Building Bazley's bound for ¹Σg⁺, ³Σu⁺ and ¹Σu⁺ in Li₂He₂⁸⁺ (line with spacings R, 2R/3 and R, R = 1 bohr)

Two electrons move in the continuum around fixed nuclei: He(1), Li(1), Li(2) and He(2) lie on a line in that order, with spacings R, 2R/3 and R, where R = 1. In atomic units Ĥ = h₁ + h₂ + 1/r₁₂, with h = −∇²/2 − 2/r_He(1) − 3/r_Li(1) − 3/r_Li(2) − 2/r_He(2). Energies omit the nuclear repulsion, 9/0.6667 + 2·6/1 + 2·6/1.6667 + 4/2.6667 ≈ 34.20. The point group is D∞h, of whose rotations about the z axis only multiples of 45° are used to sort the states. In each of the sectors ¹Σg⁺ (totally symmetric), ³Σu⁺ (transforming like z) and ¹Σu⁺, the levels are E₀ ≤ E₁ ≤ …, with each multiplet counted once. Which configurations carry the lower bound on E₀?

Bounds are rounded outwards (lower ones down, upper ones up). Gaps and percentages come from the printed numbers.

The states of h below −2.27 are counted by the eigenvalues above 1 of its Birman–Schwinger kernel. Expanding that in 2024 Sturmians, with a bound on the rest, shows that eigenvalue number 31 is at most 0.982, so there are only 30: 6×σg + 4×σu + 4×πu + 2×πg + 2×δg + δu + φu. Gaussian orbitals |i⟩ approximate those, and 2×σu + 2×πu + 2×σg + πg + δg more, marked °, allow for correlation. Bounds on their residuals prove h ≥ Σ eᵢ|i⟩⟨i| − 2.27(1 − P), where P projects on all 42. These are the main ones used below, with their radius about the centre of charge, their mean inverse distance from each kind of centre (which shows where they sit) and their e:

orbital | √⟨r²⟩ | ⟨1/r_He(1)⟩ | ⟨1/r_Li(1)⟩ | e
1σg | 0.525 | 0.78 | 2.56 | −13.039
1σu | 0.810 | 0.95 | 2.03 | −9.568
2σg | 1.34 | 1.35 | 0.98 | −7.191
2σu | 1.4 | 1.31 | 1.19 | −6.199
3σg | 1.4 | 0.68 | 0.96 | −5.146
3σu | 1.9 | 0.71 | 0.63 | −3.648
4σg | 2.2 | 0.65 | 0.68 | −3.624
4σu | 2.5 | 0.57 | 0.64 | −3.090
5σg | 2.4 | 0.47 | 0.60 | −2.941
6σg | 2.5 | 0.65 | 0.57 | −2.446
7σg° | 1.6 | 0.91 | 1.67 | −1.503
6σu° | 1.5 | 0.82 | 2.30 | −1.197
8σg° | 1.5 | 0.93 | 1.82 | −1.128

Without repulsion a configuration has its bare energy, the sum of its e. A state with an electron outside P is only known to lie above −13.039 − 2.27 = −15.309, a ceiling on every bound from these orbitals. Bazley's projection restores part of the repulsion: by Cauchy–Schwarz, 1/r₁₂ is at least the operator that is (Q r₁₂ Q)⁻¹ on a set Q of configurations and 0 elsewhere, so that replacement lowers every level. A bound is set either by an eigenvalue of the matrix inside Q or by something left outside. Q starts from the lowest configuration. Each later step adds the lowest one outside if that holds the bound down, and otherwise the one that gains most at that step. The first few give a certificate: with their bare energies D on a diagonal and a rounded matrix M ≥ Q r₁₂ Q, completing squares in D + M⁻¹ − x leaves as many negative ones as there are eigenvalues below x. That is done with the exact M⁻¹ and shown rounded, without terms under 0.0005, and rounding M and x can leave it a little below the table's row for the same configurations. The conclusions use each table's last row, and not these short certificates.

¹Σg⁺ has 8·9/2 (σg⊗σg) + 6·7/2 (σu⊗σu) + 6·7/2 (πu⊗πu) + 3·4/2 (πg⊗πg) + 3·4/2 (δg⊗δg) + 1·2/2 (δu⊗δu) + 1·2/2 (φu⊗φu) = 92 configurations. From above, 256 correlated Gaussians give −24.2096, which leaves 1.8684 to recover from bare (1σg)².

added to Q | its bare energy | bound set by | E₀ ≥ | recovered
(1σg)² | −13.039 − 13.039 = −26.078 | Q's matrix | −24.593 | 79.5%
(1σu)² | −9.568 − 9.568 = −19.136 | Q's matrix | −24.547 | 81.9%
1σg 2σg | −13.039 − 7.191 = −20.230 | Q's matrix | −24.517 | 83.5%
1σg 3σg | −13.039 − 5.146 = −18.185 | Q's matrix | −24.497 | 84.6%
1σu 2σu | −9.568 − 6.199 = −15.767 | Q's matrix | −24.478 | 85.6%
1σg 7σg° | −13.039 − 1.503 = −14.542 | Q's matrix | −24.462 | 86.5%
1σg 4σg | −13.039 − 3.624 = −16.663 | Q's matrix | −24.447 | 87.3%
all 92 |  | Q's matrix | −24.339 | 93.1%

For the first three, with x = −24.522:

rows of M | rows of M⁻¹, to four decimals | diagonal of D + M⁻¹ − x
0.675  −0.157  0.165 | 1.5689  0.2075  −0.1601 | 0.0129
−0.157  1.018  −0.219 | 0.2075  1.0458  0.1461 | 6.4318
0.165  −0.219  1.333 | −0.1601  0.1461  0.7940 | 5.0860

The quadratic form is about 6.432(v₂ + 0.032v₁ + 0.023v₃)² + 5.083(v₃ − 0.032v₁)² + 0.0008v₁². Outside Q nothing is below 1σg 3σg at −18.185, so E₀ ≥ −24.522, against the table's −24.517.

³Σu⁺ has 8·6 (σg⊗σu) + 6·3 (πu⊗πg) + 3·1 (δg⊗δu) = 69 configurations. From above, 256 correlated Gaussians give −21.4941, which leaves 1.1129 to recover from bare 1σg 1σu.

added to Q | its bare energy | bound set by | E₀ ≥ | recovered
1σg 1σu | −13.039 − 9.568 = −22.607 | Q's matrix | −21.636 | 87.2%
1σu 2σg | −9.568 − 7.191 = −16.759 | Q's matrix | −21.605 | 90.0%
1σg 2σu | −13.039 − 6.199 = −19.238 | Q's matrix | −21.584 | 91.9%
1σu 4σg | −9.568 − 3.624 = −13.192 | Q's matrix | −21.577 | 92.6%
2σg 2σu | −7.191 − 6.199 = −13.390 | Q's matrix | −21.573 | 92.9%
1σu 7σg° | −9.568 − 1.503 = −11.071 | Q's matrix | −21.568 | 93.4%
1σu 6σg | −9.568 − 2.446 = −12.014 | Q's matrix | −21.565 | 93.6%
all 69 |  | Q's matrix | −21.528 | 97.0%

For the first three, with x = −21.585:

rows of M | rows of M⁻¹, to four decimals | diagonal of D + M⁻¹ − x
1.030  −0.243  0.224 | 1.0334  0.1344  −0.1419 | 0.0114
−0.243  1.621  −0.234 | 0.1344  0.6495  0.0864 | 5.4755
0.224  −0.234  1.410 | −0.1419  0.0864  0.7461 | 3.0931

The quadratic form is about 5.476(v₂ + 0.025v₁ + 0.016v₃)² + 3.092(v₃ − 0.047v₁)² + 0.0014v₁². Outside Q nothing is below 1σg 3σu at −16.687, so E₀ ≥ −21.585, against the table's −21.584.

¹Σu⁺ has 8·6 (σg⊗σu) + 6·3 (πu⊗πg) + 3·1 (δg⊗δu) = 69 configurations. From above, 256 correlated Gaussians give −20.8374, which leaves 1.7696 to recover from bare 1σg 1σu.

added to Q | its bare energy | bound set by | E₀ ≥ | recovered
1σg 1σu | −13.039 − 9.568 = −22.607 | Q's matrix | −21.212 | 78.8%
1σg 2σu | −13.039 − 6.199 = −19.238 | Q's matrix | −21.117 | 84.2%
1σg 6σu° | −13.039 − 1.197 = −14.236 | Q's matrix | −21.098 | 85.3%
1σg 4σu | −13.039 − 3.090 = −16.129 | Q's matrix | −21.072 | 86.7%
1σu 3σg | −9.568 − 5.146 = −14.714 | Q's matrix | −21.058 | 87.5%
1σu 8σg° | −9.568 − 1.128 = −10.696 | Q's matrix | −21.046 | 88.2%
1σu 5σg | −9.568 − 2.941 = −12.509 | Q's matrix | −21.035 | 88.8%
all 69 |  | Q's matrix | −20.960 | 93.1%

For the first three, with x = −21.1:

rows of M | rows of M⁻¹, to four decimals | diagonal of D + M⁻¹ − x
0.717  −0.296  −0.075 | 1.5581  0.3569  0.1541 | 0.0511
−0.296  1.384  −0.212 | 0.3569  0.8236  0.1612 | 2.6856
−0.075  −0.212  1.249 | 0.1541  0.1612  0.8373 | 7.7013

The quadratic form is about 7.701(v₃ + 0.020v₁ + 0.021v₂)² + 2.682(v₂ + 0.132v₁)² + 0.0014v₁². Outside Q nothing is below 1σu 2σg at −16.759, so E₀ ≥ −21.1, against the table's −21.098.

Taking out of the full Q every configuration with an orbital of one symmetry lowers the bounds by:

orbitals | ¹Σg⁺ | ³Σu⁺ | ¹Σu⁺
σg | 1.739 (to bare (1σg)²) | 1.079 (to bare 1σg 1σu) | 1.647 (to bare 1σg 1σu)
σu | 0.093 | 1.079 (to bare 1σg 1σu) | 1.647 (to bare 1σg 1σu)
πu | 0.047 | 0.009 | 0.038
πg | 0.005 | 0.009 | 0.038
δg | 0.002 | under 0.001 | under 0.001
δu | under 0.001 | under 0.001 | under 0.001
φu | under 0.001 | unused | unused

The full bounds took 24 s. In the vector that attains each (uncertified), the slack comes from the projected repulsion and from replacing h by e. Those two parts reach from the unrounded bound up to that vector's own true energy, and so need not add up to the gap to the Gaussians' upper bound. That gap is also given relative to the ionization energy (the ion's ground energy, from a separate trial function, less this level's upper bound: −13.032 + 24.209 = 11.177 for ¹Σg⁺, −13.032 + 21.494 = 8.462 for ³Σu⁺, −13.032 + 20.837 = 7.805 for ¹Σu⁺).

sector | leading weights | true − projected repulsion | ⟨h₁ + h₂⟩ − bare | gap
¹Σg⁺ | (1σg)² 0.992, 1σg 2σg 0.0028, (1σu)² 0.0025 | 1.8070 − 1.6796 = 0.1274 | 0.0157 | 0.1294 (1.2%)
³Σu⁺ | 1σg 1σu 0.994, 1σg 2σu 0.0036, 1σu 2σg 0.0011 | 1.0763 − 1.0545 = 0.0218 | 0.0131 | 0.0339 (0.40%)
¹Σu⁺ | 1σg 1σu 0.968, 1σg 2σu 0.028, 1σg 6σu° 0.00081 | 1.6461 − 1.5232 = 0.1229 | 0.0159 | 0.1226 (1.6%)